Is there a complete gap above band 4 of an orthorhombic lattice with space group Pbcn?

An atom in the infinite continuum has H = −∇² + V with

V = −4 cos x cos y + 8 cos x sin y sin z + 5 sin 2x sin y cos z.

The coordinates are the phases bᵢ·r of the cell's reciprocal basis, so ∇² = ∂x² + 1.5∂y² + 2∂z², with energies in units of ħ²b₁²/2m. Reciprocal vectors G = (h, j, l) have integer entries, and |G|² = h² + 1.5j² + 2l². Bound Δ = min E₅(k) − max E₄(k), over the whole Brillouin zone of the primitive cell.

Bounds are rounded outwards (lower ones down, upper ones up), and squared distances are rounded up. Percentages and bounds on Δ come from the printed numbers, unless marked “before rounding” or “by slope”.

Term by term V ≥ −(4×1 + 8×1 + 5×1) = −17, and subdividing the cell proves V ≥ v = −9.01. Treated as separate oscillators (uncertified), the wells give no gap above band 4, to the digits shown.

well at (in units of π) | per primitive cell | V | curvatures κ | quanta √(2κ) | lowest level
(0.10, 0.36, 1.38) | 8 | −9.00 | 2.43, 13.5, 24.3 | 2.20, 5.20, 6.97 | −1.82

Symmetry and time reversal leave 1/8 of the zone, a polyhedron with corners Γ = (0, 0, 0), X = (1/2, 0, 0), Y = (0, 1/2, 0), Z = (0, 0, 1/2), S = (1/2, 1/2, 0), U = (1/2, 0, 1/2), T = (0, 1/2, 1/2) and R = (1/2, 1/2, 1/2), where |k|² ≤ 9/8. Plane waves up to a cutoff give upper bounds. On the rest H(k) ≥ d(G) = (|G| − |k|max)² − 9.01. If every d exceeds −0.5, subtracting Σ V|G⟩⟨G|V/(d + 0.5) over them (Schur) gives a lower matrix, whose levels below −0.5 are lower bounds at every k. Where a coarse search puts the edges, the two matrices give:

G² up to | waves | least d | E₄ at Γ | E₅ at Γ
4.5 | 29 | (√5.5 − 1.06)² − 9.01 ≈ −7.4 | ≤ −1.03, no lower bound | ≤ 0.60, no lower bound
9 | 71 | (√9.5 − 1.06)² − 9.01 ≈ −4.9 | ≤ −1.92, no lower bound | ≤ −0.56, no lower bound
15.5 | 149 | (√16 − 1.06)² − 9.01 ≈ −0.4 | [−15.14, −2.40] | [−6.09, −0.73]
23.5 | 273 | (√24 − 1.06)² − 9.01 ≈ 5.7 | [−2.545, −2.490] | [−0.861, −0.799]
32.5 | 439 | (√33 − 1.06)² − 9.01 ≈ 12.9 | [−2.5092, −2.5033] | [−0.8179, −0.8150]

With 439 waves, the symmetry points and corners (not all listed) show that Δ ≤ −0.81 + 2.51 = 1.7:

k | levels for V = 0 | lower bands, roughly | E₄ | E₅
Γ | 0, 1 (×2), 3/2 (×2) | −3.1, −2.9, −2.5 | [−2.51, −2.50] | [−0.82, −0.81]
X | 1/4 (×2), 7/4 (×4) | −3.0, −3.0, −2.5 | [−2.53, −2.51] | [−0.63, −0.61]
Y | 3/8 (×2), 11/8 (×4) | −3.0, −3.0, −2.5 | [−2.54, −2.52] | [−0.72, −0.70]
Z | 1/2 (×2), 3/2 (×4) | −2.8, −2.8, −2.7 | [−2.75, −2.74] | [−0.68, −0.66]
S | 5/8 (×4), 21/8 (×12) | −3.0, −3.0, −2.5 | [−2.54, −2.53] | [−0.64, −0.62]

In between, use that H(k) − |k|² is affine in k. Cut the domain into six cells and freeze the four lowest states of each centre. Their top Ritz value is at least E₄ and convex in k, so the corners prove E₄ ≤ −2.01:

corners | top Ritz value there
Γ, Z, T, R | −2.01, −2.54, −2.57, −2.46
Γ, Z, U, R | −2.03, −2.59, −2.62, −2.41
Γ, Y, T, R | −2.07, −2.28, −2.55, −2.43
Γ, Y, S, R | −2.12, −2.38, −2.38, −2.29
Γ, X, U, R | −2.15, −2.27, −2.55, −2.30
Γ, X, S, R | −2.18, −2.32, −2.34, −2.23

For E₅, cut the domain afresh, and in each cell add to the lower matrix a large multiple of the projector on the centre's four lowest states. That has rank four, so the least eigenvalue μ is still at most E₅. For any point c, μ − |k − c|² is concave in k, so its least value at the corners bounds the whole cell. With rounded entries this gives E₅ ≥ −1.23:

corners | μ there | c | squared distance to c | least difference
Γ, Z, T, R | −0.96, −0.73, −0.70, −0.85 | (0.23, 0.23, 0.23) | 0.24, 0.28, 0.31, 0.33 | −1.20
Γ, Z, U, R | −1.01, −0.76, −0.70, −0.83 | (0.21, 0.21, 0.21) | 0.20, 0.28, 0.32, 0.38 | −1.21
Γ, Y, T, R | −0.88, −0.85, −0.74, −0.90 | (0.25, 0.25, 0.25) | 0.29, 0.29, 0.29, 0.29 | −1.19
Γ, Y, S, R | −0.90, −0.81, −0.74, −0.96 | (0.26, 0.26, 0.26) | 0.31, 0.29, 0.28, 0.26 | −1.22
Γ, X, U, R | −0.98, −0.80, −0.73, −0.85 | (0.22, 0.22, 0.22) | 0.22, 0.25, 0.31, 0.36 | −1.21
Γ, X, S, R | −0.96, −0.70, −0.70, −0.92 | (0.24, 0.24, 0.24) | 0.26, 0.27, 0.29, 0.31 | −1.23

Conversely, E₄ ≥ −2.5092 at Γ and E₅ ≤ −0.8150 there too, so Δ ≤ 1.6942. The slack is the distance to that, as a share of its size. Now bisect the worst cell repeatedly, each half keeping its parent's bound if that is better. Here the corner values and distances aren't rounded. For comparison, the last column uses only that √(E + 9.01) has slope at most 1 in k, with at least as many cells.

cells | max E₄ ≤ | min E₅ ≥ | Δ ≥ | slack | time | Δ ≥, by slope
6 + 6 | −2.01 | −1.22 | 0.79 | 53% | 0.7 s | −4.94
8 + 8 | −2.07 | −1.20 | 0.87 | 49% | 1.1 s | −4.70
40 + 40 | −2.37 | −0.86 | 1.51 | 11% | 7.2 s | −1.65
200 + 200 | −2.484 | −0.818 | 1.666 | 1.7% | 34 s | −0.34
800 + 200 | −2.5025 | −0.8179 | 1.6846 | 0.57% | 57 s | 0.40

So 1.6846 ≤ Δ ≤ 1.6942, and the gap is complete. Before rounding, the cutoff's uncertainty in the two levels behind the upper bound makes up 91% of this interval. The cells that could still hold the edges are too spread out to locate them.

The same proof at other depths gives:

V scaled by | max E₄ | min E₅ | Δ
0.25 | [1.27, 1.30] | [0.99, 1.00] | [−0.31, −0.27]
0.5 | [0.21, 0.23] | [0.57, 0.58] | [0.34, 0.37]
0.75 | [−1.09, −1.07] | [0.00, 0.01] | [1.07, 1.10]
1 | [−2.5092, −2.5025] | [−0.8179, −0.8150] | [1.6846, 1.6942]

The gap opens between 0.25 and 0.5 times this depth.